Bosons with three-body repulsion on the two-sublattice honeycomb lattice at filling 1

Each site of the infinite two-sublattice honeycomb lattice (every bond joins an A to a B) holds any number of bosons, n = b†b. An A site (1/2 of all) has 3 neighbours, and a B site has 3 neighbours.
H = −Σ_⟨ij⟩ K_ij + Σ u_i, with K_ij = b_i†b_j + h.c. and u = n(n − 1)(n − 2), to which B sites add (3/2)n.
Bound e, the lowest energy per site at mean density ⟨n⟩ = 1.

Bounds and percentage ranges are rounded outwards (lower ends down, upper ends up). Gaps and other percentages come from the printed numbers.

Anderson's bound writes H as a sum of overlapping cluster Hamiltonians h, each at least its lowest level. A chemical potential handles the density: replacing u by v = u + 1.2n shifts e by 1.2. Each h conserves N = Σ n, so small N can be diagonalized (levels at or near the minimum are rounded down, to certified floors). For the tail of large N, h is bounded by a sum of one-site floors, since ±K_ij ≤ n_i + n_j.
A bond, from A to B, has h = −K₁₂ + (1/3)v₁ + (1/3)v₂. On |0, 2⟩, |1, 1⟩, |2, 0⟩ it is [1.8, −√2, 0; −√2, 1.3, −√2; 0, −√2, 0.8]. For N = 0…4 the lowest levels are 0, −0.381, −0.7616, −0.738, −0.171. For whole n the floor is (1/3)n³ − n² + (1/15)n ≥ 2n − 5.8 on A and (1/3)n³ − n² + (17/30)n ≥ 2n − 4.3 on B, so h ≥ 2N − 10.1, which is at least −0.1 from N = 5 on. So e ≥ −1.2 + 3/2 × (−0.7616) ≥ −2.343.

For the star of bonds around a B site, let h be u + 1.44n at the centre, plus the mean of u + 1.44n − 3K over its 3 neighbours. For N = 0…9 the lowest levels are 0, −0.414, −0.829, −1.149, −1.3324, −1.33, −1.075, −0.445, 0.691, 2.462. For whole n the floor is n³ − 3n² + 1.94n ≥ 1.4n − 2.92 on the centre and (1/3)n³ − n² + (11/75)n ≥ 1.4n − 3.84 on each of 3 tips, so h ≥ 1.4N − 14.44, which is at least −0.44 from N = 10 on. The stars add up to H with u replaced by u + 1.44n, so e ≥ −1.44 + 1/2 × (−1.3324) ≥ −2.107.

Trial states bound e from above. The best Gutzwiller product of one-site states that was found has probabilities P(0), P(1), … ≈ 0.212, 0.438, 0.307, 0.042, 0.001, <0.001, … with |⟨b⟩| = 1.03 on A, and 0.394, 0.413, 0.173, 0.019, 0.001, <0.001, … with |⟨b⟩| = 0.89 on B. From its unrounded amplitudes, on-site energy 0.817 and hopping −2.752 give e ≤ −1.935. Products of clusters of 2 sites, holding 1/3 of the bonds, give −1.949. Those of 4 sites, holding 1/2 of the bonds, give −1.958.

In the table, a cluster's bonds first have equal weights within a class, each with its share of its ends. Then each u, n and bond gets its own weight. The chemical potential is optimized for every entry. Sectors up to the listed N are certified one by one, on symmetric states, which hold the lowest level by Perron–Frobenius. A double star is a bond and every bond that touches it. Gaps from the reweighted bounds to −1.958 are relative to T = 2.76, the size of the hopping energy in the cluster product.
clusters | sites | N ≤ | states in the largest sector | e ≥ (equal) | e ≥ (reweighted) | gap | seconds
bonds | 2 | 24 | 25 | −2.343 | −2.343 | 14% | 0.09
stars | 4, 4 | 10 | 67 | −2.113 | −2.106 | 5.4% | 0.2
double stars | 6 | 15 | 5016 | −2.081 | −2.071 | 4.1% | 1
hexagons | 6 | 15 | 2706 | −2.088 | −2.088 | 4.7% | 0.4

Once averaged over the lattice's symmetries, a state has the same ⟨n⟩, ⟨u⟩ and ⟨K⟩ throughout each class, and reweighting exploits that. The optimum of the equally weighted double stars has these uncertified averages:
part | averages | its best share of the class's u or K
α: 1 B site of degree 3 | ⟨n⟩ = 0.81, ⟨u⟩ = 1.31 | 0.79
β: 1 A site of degree 3 | ⟨n⟩ = 1.19, ⟨u⟩ = 0.20 | 0.68
γ: 2 B sites of degree 1 | ⟨n⟩ = 0.79, ⟨u⟩ = 1.25 | 0.21
δ: 2 A sites of degree 1 | ⟨n⟩ = 1.21, ⟨u⟩ = 0.17 | 0.32
1 bond α–β | ⟨K⟩ = 1.82 | 0.36
2 bonds β–γ | ⟨K⟩ = 1.88 | 0.27
2 bonds α–δ | ⟨K⟩ = 1.90 | 0.37
After reweighting, ⟨u⟩ = 1.29 on B sites, ⟨u⟩ = 0.20 on A sites and ⟨K⟩ = 1.88 on bonds. Leaving the weights of n, of u or of the bonds unoptimized gives −2.071, −2.075 or −2.080. With all weights free, also making equivalent sites agree on every P(n) up to n = 4 adds nothing visible. At the reweighted optimum (−2.071) the 6-site cluster has N = 6. Thus −2.071 ≤ e ≤ −1.958, and the Gutzwiller bound is too high by 0.83% to 5.0% of T.

With the hopping scaled by s, using reweighted double stars:
s | e ≥ | Gutzwiller e ≤ | its largest |⟨b⟩|
1/4 | −0.171 | −0.086 | 0.88
1/2 | −0.718 | −0.617 | 1.02
3/4 | −1.377 | −1.258 | 1.03
5/4 | −2.781 | −2.630 | 1.03
3/2 | −3.501 | −3.337 | 1.03
2 | −4.957 | −4.771 | 1.03
As e is concave in s, the true hopping energy at s = 1 is at least (−4.957 + 1.958)/1 = −2.999 and at most (−1.958 + 0.718)/0.5 = −2.48.